How a Zeeman field on O7 polarizes the rest of 4-fluorophenol

4-Fluorophenol, C₆H₅FO, is the planar ring C(OH)–CH–CH–C(F)–CH–CH, numbered 1 to 6 in that order, with O7 on C1 and F8 on C4. The ring atoms lie on a circle in the yz plane, with z pointing from its centre to C1 and numbers increasing from +z towards +y, and outside bonds are radial (120° angles within substituents, O–H turned towards the next ring atom). It has C1–C2 = 1.41, C2–C3 = 1.40, C3–C4 = 1.39, C4–C5 = 1.39, C5–C6 = 1.40, C6–C1 = 1.40, C1–O7 = 1.35, C4–F8 = 1.34, O–H = 0.97 and C–H = 1.09 Å. Ĥ is the Coulomb Hamiltonian of 10 π electrons (48 more are frozen) in 8 orbitals: π₁² π₂² π₃² π₄² π₅² of Hartree–Fock (RHF) in cc-pVDZ, and the 3 virtual π combinations closest to the STO-3G space. Its rounded integrals define a finite-basis problem, not the continuum one. Energies are in Eh, with totals counted from E(RHF) = −404.436 Eh. The Fock levels are π₁ −0.687 (84% on F8), π₂ −0.594 (64% on O7), π₃ −0.483, π₄ −0.353, π₅ −0.312 (26% on C4), π₆ 0.220 (27% each on C2 and C5), π₇ 0.239 (34% on C1) and π₈ 0.453. Percentages are uncertified weights of orbitals on atoms and, below, of vectors in excitations i → a of the RHF determinant (only the largest are listed).

ψ is the lowest of 1176 ¹A′ states (in Cs), with energy E₀. Let O_b be the π spin S_z on atom b, in Löwdin-orthogonalized projections of the valence STO-3G functions. Adding −εO_a to Ĥ, where a is O7, changes ⟨O_b⟩ by εR_b to first order. Bound R_b, first when b is F8. Bounds are rounded outwards. Widths are taken from the printed bounds; other table entries, intermediate steps and diagnostics use unrounded values.

As an exception, the self-response's ratio to the uncoupled one comes from the printed numbers. Its range is rounded outwards.

R_b = 2⟨f|K⁻¹|g⟩, where K = Ĥ − E₀, and f and g are O_aψ and O_bψ, both triplets. An untimed diagonalization, then verified, supplies ψ and the gap in K ⪰ Δ for each symmetry in which f has a part:
symmetry | states | lowest state | Δ | f consists of | ‖f‖ | ‖g‖ | ⟨f, g⟩
³A′ | 1512 | 48% π₅ → π₇ | 0.187 | 45% π₂ → π₇ and 16% π₂ → π₈ | 0.1534 | 0.1173 | −0.0002

For any x and y, with residuals r = f − Kx and s = g − Ky, J = ⟨f, y⟩ + ⟨x, s⟩ is off by ⟨r|K⁻¹|s⟩. As ‖2K⁻¹ − 1/Δ‖ ≤ 1/Δ, R_b lies in 2J + (⟨r, s⟩ ± ‖r‖‖s‖)/Δ (Barnsley–Robinson). With x = y = 0 this is (−0.0002087 ± 0.1534×0.1173)/0.187 ≈ [−0.10, 0.10]. Taking x = f/ω, with f's mean excitation energy ω = 0.526, and y likewise, gives −0.00142 + (−0.0001852 ± 0.03482×0.02284)/0.187 ≈ [−0.0067, 0.0019]. Later rows make J stationary in larger spaces: the span of O_cψ over all atoms c, or excitations of the determinant. Widths are relative to the uncertified R_b = −0.00376.
x and y | dimension | ms | 2J | centre shift | ± | R_b | relative width | R_a
x = y = 0 | 0 | 13 | 0 | −0.001 | 0.096 | [−0.10, 0.10] | 5320% | [0.00, 0.26]
x ∝ f, y ∝ g | 1 | 16 | −0.00142 | −0.00099 | 0.00425 | [−0.0067, 0.0019] | 229% | [0.089, 0.103]
span of all O_cψ | 7 | 19 | −0.00327 | −0.00064 | 0.00255 | [−0.0065, −0.0013] | 138% | [0.0945, 0.1023]
singles | 15 | 30 | −0.0026 | −0.0023 | 0.0354 | [−0.041, 0.031] | 1910% | [0.07, 0.19]
up to doubles | 150 | 35 | −0.0028 | −0.0021 | 0.0292 | [−0.035, 0.025] | 1600% | [0.083, 0.170]
up to triples | 600 | 41 | −0.00373 | −0.00016 | 0.00217 | [−0.0061, −0.0017] | 117% | [0.0961, 0.1026]
up to quadruples | 1170 | 87 | −0.00374 | −0.00012 | 0.00092 | [−0.0048, −0.0029] | 51% | [0.0965, 0.0994]
up to quintuples | 1467 | 130 | −0.0037612 | 0.0000008 | 0.0000109 | [−0.003772, −0.003749] | 0.61% | [0.096778, 0.096808]

The 7 vectors made from the correlated ψ give an interval 12 times narrower than the 150 excitations of the determinant.

For all atoms, beside the uncertified sum over uncoupled RHF orbitals:
b | bonds from O7 | ⟨f, g⟩ | uncoupled | x ∝ f, y ∝ g | span of all O_cψ | up to quintuples | first of all the trial spaces to fix the sign
O7 | 0 | 0.0235 | 0.057 | [0.089, 0.103] | [0.0945, 0.1023] | [0.096778, 0.096808] | x ∝ f, y ∝ g
C1 | 1 | −0.0110 | −0.013 | [−0.019, 0.053] | [0.014, 0.060] | [0.035042, 0.035100] | span of all O_cψ
C2 | 2 | −0.0060 | −0.016 | [−0.093, −0.027] | [−0.097, −0.047] | [−0.069209, −0.069177] | x ∝ f, y ∝ g
C6 | 2 | −0.0062 | −0.017 | [−0.093, −0.028] | [−0.097, −0.047] | [−0.069153, −0.069122] | x ∝ f, y ∝ g
C3 | 3 | 0.0015 | 0.0004 | [−0.008, 0.057] | [0.010, 0.059] | [0.032066, 0.032093] | span of all O_cψ
C5 | 3 | 0.0015 | 0.0003 | [−0.008, 0.057] | [0.010, 0.059] | [0.032112, 0.032139] | span of all O_cψ
C4 | 4 | −0.0032 | −0.011 | [−0.082, −0.003] | [−0.080, −0.033] | [−0.054001, −0.053955] | x ∝ f, y ∝ g
F8 | 5 | −0.0002 | −0.001 | [−0.0067, 0.0019] | [−0.0065, −0.0013] | [−0.003772, −0.003749] | span of all O_cψ

Alternation of the sign with the number of bonds provably fails at C1, C2, C6, C3, C5 and C4. The uncoupled estimate has the wrong sign at C1. By the best bounds on R_a, the self-response is 1.69 to 1.70 times the uncoupled one.